An SU(N) antiferromagnet on a graph of eight sites and 13 bonds

Each site has one of N colours A, B, …, and Pᵢⱼ swaps two sites. Enclose the lowest eigenvalue E₀ of
  (a) H = 3P₁₂ + 3P₁₃ + 3P₂₃ + 3P₂₄ + 3P₂₅ + 3P₃₅ + 3P₃₆ + 3P₃₇ + 4P₄₅ + 3P₅₇ + 4P₅₈ + 3P₆₇ + 3P₇₈, with N = 4
  (b) H = P₁₂ + 2P₁₃ + 4P₂₃ + P₂₄ + 4P₂₅ + P₃₅ + 2P₃₆ + 4P₃₇ + 2P₄₅ + 4P₅₇ + 2P₅₈ + P₆₇ + P₇₈, with N = 3
  (c) H = P₁₂ + 3P₁₃ + P₂₃ + P₂₄ + P₂₅ + P₃₅ + 3P₃₆ + P₃₇ + P₄₅ + P₅₇ + P₅₈ + P₆₇ + P₇₈, with N = 4

(a) Each swap is ±1, so E₀ ≥ −41. A group of sites is classified by Young diagrams of at most N rows, written by their row lengths. The sum of the swaps of a new site with the group equals the content of the new box, its column minus its row (Jucys and Murphy). Too few colours forbid the lowest contents. Split H into the left sides of
  (3/2)(P₁₂ + P₂₃ + P₂₄ + P₂₅) ≥ −9/2: site 2's box has content at least 1 − N = −3
  (3/2)(P₁₃ + P₂₃ + P₃₅ + P₃₆ + P₃₇) ≥ −9/2: site 3's box has content at least −3
  (3/2)(P₂₅ + P₃₅ + P₄₅ + P₅₇ + P₅₈) ≥ −9/2: site 5's box has content at least −3
  (3/2)(P₃₇ + P₅₇ + P₆₇ + P₇₈) ≥ −9/2: site 7's box has content at least −3
  (3/2)P₁₂ + (3/2)P₁₃ + (3/2)P₂₄ + (3/2)P₃₆ + (5/2)P₄₅ + (5/2)P₅₈ + (3/2)P₆₇ + (3/2)P₇₈ ≥ −14
The shared terms add up: 3/2 + 3/2 = 3 for P₁₂, P₁₃, P₂₄, P₃₆, P₆₇, P₇₈, P₂₃, P₂₅, P₃₅, P₃₇, P₅₇; 5/2 + 3/2 = 4 for P₄₅, P₅₈. So E₀ ≥ −32.

For an upper bound, take the antisymmetric states of colours ABCD on sites 1, 3, 6 and 7; ABCD on sites 2, 4, 5 and 8. A swap is −1 within a group, and between groups its mean is the chance that the two colours agree. So ⟨H⟩ = 3·(1/4) + 3·(−1) + 3·(1/4) + 3·(−1) + 3·(−1) + 3·(1/4) + 3·(−1) + 3·(−1) + 4·(−1) + 3·(1/4) + 4·(−1) + 3·(−1) + 3·(1/4) = −89/4 = −22.25.

Hence −32 ≤ E₀ ≤ −22.25, a gap of 30% of the trial energy's depth below the spectrum's mean (at 41/4).

(b) Each swap is ±1, so E₀ ≥ −29. The swaps of two new sites with a group add up to their two contents minus their own swap, which must be 1 if their boxes share a row and −1 if they share a column. Split H into the left sides of
  P₂₃ + P₂₅ + P₃₇ + P₅₇ ≥ −2: adding 2 and 7 to {3, 5} gives at least 1 − 2 − 1 from (1, 1), −1 + 0 − 1 from (2)
  P₁₂ + P₂₃ + P₂₄ + P₂₅ ≥ −2: site 2's box has content at least −2
  2(P₁₃ + P₂₃ + P₃₆ + P₃₇) ≥ −4: site 3's box has content at least −2
  P₂₅ + P₄₅ + P₅₇ + P₅₈ ≥ −2: site 5's box has content at least −2
  P₂₅ + P₃₅ + P₄₅ + P₅₇ + P₅₈ ≥ −2: site 5's box has content at least −2
  P₃₇ + P₅₇ + P₆₇ + P₇₈ ≥ −2: site 7's box has content at least −2
Here 1 + 1 + 2 = 4 for P₂₃; 1 + 1 + 1 + 1 = 4 for P₂₅, P₅₇; 1 + 2 + 1 = 4 for P₃₇; 1 + 1 = 2 for P₄₅, P₅₈. So E₀ ≥ −14.

For an upper bound, take the antisymmetric states of colours A on site 1; ABC on sites 2, 4 and 5; ABC on sites 3, 6 and 7; C on site 8. So ⟨H⟩ = 1/3 + 2·(1/3) + 4·(1/3) − 1 + 4·(−1) + 1/3 + 2·(−1) + 4·(−1) + 2·(−1) + 4·(1/3) + 2·(1/3) − 1 + 1/3 = −9.

Hence −14 ≤ E₀ ≤ −9, a gap of 27% of the trial energy's depth below the spectrum's mean (at 29/3). Numerically (uncertified) E₀ ≈ −12.9139, so the upper bound has 78% of the slack.

(c) Each swap is ±1, so E₀ ≥ −17. Split H into the left sides of
  (1/2)(P₁₂ + P₂₃ + P₂₄ + P₂₅) ≥ −3/2: site 2's box has content at least −3
  (1/2)(P₁₃ + P₂₃ + P₃₅ + P₃₆ + P₃₇) ≥ −3/2: site 3's box has content at least −3
  (1/2)(P₂₅ + P₃₅ + P₄₅ + P₅₇ + P₅₈) ≥ −3/2: site 5's box has content at least −3
  (1/2)(P₃₇ + P₅₇ + P₆₇ + P₇₈) ≥ −3/2: site 7's box has content at least −3
  (1/2)P₁₂ + (5/2)P₁₃ + (1/2)P₂₄ + (5/2)P₃₆ + (1/2)P₄₅ + (1/2)P₅₈ + (1/2)P₆₇ + (1/2)P₇₈ ≥ −8
Here 1/2 + 1/2 = 1 for P₁₂, P₂₄, P₄₅, P₅₈, P₆₇, P₇₈, P₂₃, P₂₅, P₃₅, P₃₇, P₅₇; 5/2 + 1/2 = 3 for P₁₃, P₃₆. So E₀ ≥ −14.

For an upper bound, take the antisymmetric states of colours ABCD on sites 1, 2, 3 and 6; ABCD on sites 4, 5, 7 and 8. So ⟨H⟩ = −1 + 3·(−1) − 1 + 1/4 + 1/4 + 1/4 + 3·(−1) + 1/4 − 1 − 1 − 1 + 1/4 − 1 = −43/4 = −10.75.

Hence −14 ≤ E₀ ≤ −10.75, a gap of 22% of the trial energy's depth below the spectrum's mean (at 17/4).